Resonant atoms and molecules on the chain of linked triangles at filling 1

Each site of the infinite chain of linked triangles (each triangle has a base AA and a tip B, and a link joins each base to the next) holds any number of atoms a and molecules b, with n = n_a + 2n_b. An A site (2/3 of all) has 1 tip bond, 1 base bond and 1 link bond, and a B site has 2 tip bonds.
H = −Σ_tip K_ij − 2 Σ_base K_ij − 0.1 Σ_link K_ij + Σ u_i, with K_ij = a_i†a_j + ½b_i†b_j + h.c. and u = 15n(n − 1) + 15n_b − (15/2)(b†a² + h.c.).
Bound e, the lowest energy per site at mean density ⟨n⟩ = 1.

Bounds and percentage ranges are rounded outwards (lower ends down, upper ends up), and the tail's coefficients down. Gaps and other percentages come from the printed numbers.

Anderson's bound writes H as a sum of overlapping cluster Hamiltonians h, each at least its lowest level. A chemical potential handles the density: replacing u by v = u − 11n shifts e by −11. Each h conserves N = Σ n, so small N can be diagonalized (levels at or near the minimum are rounded down, to certified floors). For the tail of large N, h is bounded by a sum of one-site floors, since ±K_ij ≤ n_i + n_j, and b†a² + h.c. ≤ 4n_b + ¼n_a(n_a − 1) gives u ≥ −(165/8)n + (105/8)n².
A tip bond, from A to B, has h = −K₁₂ + (10/31)v₁ + ½v₂. On |0, b⟩, |0, a²⟩, |b, 0⟩, |a, a⟩, |a², 0⟩ it is [23/2, −(15/4)√2, −1/2, 0, 0; −(15/4)√2, 4, 0, −√2, 0; −1/2, 0, 230/31, 0, −(75/31)√2; 0, −√2, 0, −561/62, −√2; 0, 0, −(75/31)√2, −√2, 80/31]. For N = 0…4 the lowest levels are 0, −5.9214, −9.392551, −5.65057, 1.3063. For whole n the floor is (525/124)n² − 11.202n ≥ 10n − 25.502 on A and 6.5625n² − 16.8125n ≥ 10n − 27.375 on B, so h ≥ 10N − 52.877, which is at least −2.877 from N = 5 on.
A base bond has h = −2K₁₂ + (20/31)(v₁ + v₂). On |b, 0⟩, |a, a⟩, |a², 0⟩ (symmetrized) it is [429/31, 0, −(150/31)√2; 0, −440/31, −4; −(150/31)√2, −4, 160/31]. For N = 0…4 the lowest levels are 0, −9.09677, −15.054013, −9.06901, 1.62137. For whole n the floor is (525/62)n² − (1389/62)n ≥ 20n − 51 on each end, so h ≥ 20N − 102, which is at least −2 from N = 5 on.
A link bond has 0.05 times the h of a base bond.
So e ≥ 11 + 2/3 × (−9.392551) + 1/3 × (−15.054013) + 1/3 × (−0.752701) ≥ −0.53061.

Trial states bound e from above. The best Gutzwiller product of one-site states that was found has n = 1. On-site energy 0 and hopping 0 give e ≤ 0.00000. Products of clusters of 2 and 1 sites, holding all the base bonds, give −0.19016. A pair gas starts from n = 1 everywhere, each site in its lowest state, with energy 0. Exciting a bond to the normalized first-order correction to its two sites costs Δ = 495/19, with matrix element τ = 1.9467, 3.8933 and 0.19467 on tip, base and link bonds. Let ψ be the square root of a distribution that excites disjoint bonds with weight y² each, y = 0.072, 0.14 and 0.0071. As ψ ≥ 0 and no off-diagonal element of H is positive, other hops can be dropped, and a bond that is excited with probability w adds at most w(Δ − 2τ/y). The monomer–dimer recursion gives w ≥ 0.0050329, 0.019027 and 0.000048010. With 2/3, 1/3 and 1/3 bonds per site that adds at most −0.28200, so e ≤ −0.28200. Matrix-product states of bond dimension 2, 4, 8 and 12 give −0.16336, −0.31825, −0.31845 and −0.31875.

In the table, a cluster's bonds first have equal weights within a class, each with its share of its ends. Then each u, n and bond gets its own weight. The chemical potential is optimized for every entry. Sectors up to the listed N (lower for a row's smaller clusters) are certified one by one, on symmetric states, which hold the lowest level by Perron–Frobenius. A star is all the bonds at one site. A star's rim is the bonds among its tips. 'With all neighbours' adds every adjacent site, and all bonds among them. An asterisk means that the tail's floor is reached, so a higher N could do better. Gaps from the reweighted bounds to −0.31875 are relative to T = 0.658, the size of the hopping energy in the matrix-product state.
clusters | sites | N ≤ | states in the largest sector | e ≥ (equal) | e ≥ (reweighted) | gap | seconds
bonds | 2, 2, 2 | 18 | 385 | −0.53056 | −0.52463 | 31% | 0.7
pairs of adjacent bonds of one class + base bonds + link bonds | 3, 2, 2 | 8 | 158 | −0.44979 | −0.42127 | 16% | 0.2
triangles + link bonds | 3, 2 | 8 | 158 | −0.34176 | −0.34137 | 3.4% | 0.1
stars | 4, 3 | 21 | 123552 | −0.38168 | −0.32641* | 1.2% | 290
stars with their rims | 4, 3 | 16 | 28743 | −0.32494 | −0.32125* | 0.38% | 17
triangles with all neighbours | 5 | 19 | 249184 | −1.93309* | −0.32439* | 0.86% | 430

For the stars with their rims, leaving the weights of n, of u or of the bonds unoptimized gives −0.32217, −0.32484 or −0.32156. With all weights free, also making equivalent sites agree on every P(n) up to n = 4 gives −0.31949. Thus −0.31949 ≤ e ≤ −0.31875, and the Gutzwiller bound is too high by 48% to 49% of T.

With the hopping scaled by s, using reweighted triangles + link bonds:
s | e ≥ | Gutzwiller e ≤
1/4 | −0.02010 | 0.00000
1/2 | −0.08229 | 0.00000
3/4 | −0.18892 | 0.00000
5/4 | −0.53988 | 0.00000
3/2 | −0.78351 | 0.00000
2 | −1.39733 | −0.14233
As e is concave in s, the true hopping energy at s = 1 is at least (−0.53988 + 0.31875)/0.25 = −0.88452 and at most (−0.31875 + 0.18892)/0.25 = −0.51932.